Quantum Max Cut on a graph with 8 vertices and 16 edges, with weights

On 8 qubits, hᵢⱼ = (1 − SWAPᵢⱼ)/2 projects on a singlet. Bound the top eigenvalue λ of Σ w hᵢⱼ over the 16 edges:
w = 2 on 1–4, 1–8, 2–3, 2–7, 3–6, 4–5, 5–8, 6–7
w = 1 on 1–2, 2–4, 2–8, 3–4, 4–6, 5–6, 6–8, 7–8

Bounds are rounded outwards (lower ones down, upper ones up). Percentages come from the printed bounds, and the share of λ that the matching achieves is rounded down.

Any state's score bounds λ from below. A maximum cut, {1,3,5,7} | {2,4,6,8}, misses 2–4, 2–8, 4–6, 6–8, and scores 20/2 as a product state. Singlets on the matching 1–8, 2–7, 3–6, 4–5 leave 1/4 on the other edges, and score 8 + 16/4 = 12.

From above, a star of d edges has Σh ≤ (d+1)/2, so the positive parts of 2⟨h⟩ − 1 form a fractional matching. Its dual, yᵢ + yⱼ ≥ w with y = 2 on {1,5} and 1 on {2,3,6,7} (0 elsewhere), gives λ ≤ (24 + 8)/2 = 16.

Squares of Hermitian operators are nonnegative, and expand by h² = h and {hᵢⱼ, hᵢₖ} = (hᵢⱼ + hᵢₖ − hⱼₖ)/2. Images are under the 8 symmetries generated by (3 7)(4 8) and (1 3)(2 4)(5 7)(6 8).
  (8 − 2h₁₂ − 5(h₁₄ + h₁₈))² = 64 − 18h₁₂ − 37.5(h₁₄ + h₁₈) − 5(h₂₄ + h₂₈) − 12.5h₄₈, weight 4, 4 images
  (8 − 3h₁₂ − 5(h₁₄ + h₁₈))² = 64 − 24h₁₂ − 35(h₁₄ + h₁₈) − 7.5(h₂₄ + h₂₈) − 12.5h₄₈, weight 8, 4 images
  (5 − 3(h₁₄ + h₄₅) − (h₂₄ + h₄₆))² = 25 − 13.5(h₁₄ + h₄₅) − 5.5(h₂₄ + h₄₆) − 1.5(h₁₂ + h₁₆ + h₂₅ + h₅₆) − 4.5h₁₅ − 0.5h₂₆, weight 13, 4 images
The weighted sum is ≥ 0, with constant 4×4×64 + 4×8×64 + 4×13×25 = 4372. Dropping non-edges, each coefficient of −h should reach 303w:
  1–2, 3–4, 5–6, 7–8: 4×18 + 8×24 + 2×13×1.5 = 303
  8 edges like 1–4: 4×37.5 + 8×35 + 13×13.5 = 605.5, short by 0.5 each
  2–4, 2–8, 4–6, 6–8: 2×4×5 + 2×8×7.5 + 2×13×5.5 = 303
Since h ≤ 1, λ ≤ (4372 + 4)/303 < 14.4423.

Diagonalization certifies 14.02532 ≤ λ ≤ 14.02533. Measured from the lower end, the stars are 14% off and these squares 3.0%. At level k of a hierarchy, a semidefinite program finds the best sum of squares of degree-k polynomials in Paulis or swaps:
  Pauli level 1 (7 moments): λ ≤ 18.3751, 31% off
  swap level 1 (45 moments): λ ≤ 14.0449, 0.14% off
  Pauli level 2 (45 moments): λ ≤ 14.0298, 0.032% off
  swap level 1 plus products of two edges (118 moments, 0.2 s): λ ≤ 14.02533, <0.001% off

Uncertified ⟨h⟩ at swap level 1 (in brackets, the top eigenstate), for one edge of each symmetry class: 0.29 (0.27) on 1–2, 0.75 (0.75) on 1–4, 0.24 (0.24) on 2–4.

Total spin 4 scores 0. For each lower total spin S, the top eigenvalue, and its bound from swap level 1 with ⟨hS²⟩ = S(S+1)⟨h⟩ imposed:
  S = 3, irrep [7,1], dimension 8 − 1 = 7: x/2 ≈ 5.303, where x² − 14x + 36 = 0; bound 5.391
  S = 2, irrep [6,2], dimension 28 − 8 = 20: 9.670; bound 9.846
  S = 1, irrep [5,3], dimension 56 − 28 = 28: 12.370; bound 12.658
  S = 0, irrep [4,4], dimension 70 − 56 = 14: 14.025; bound 14.045
Only S = 0 has a bound reaching λ.

By the printed squares alone, the matching achieves 12/14.4423 ≥ 83.0% of λ.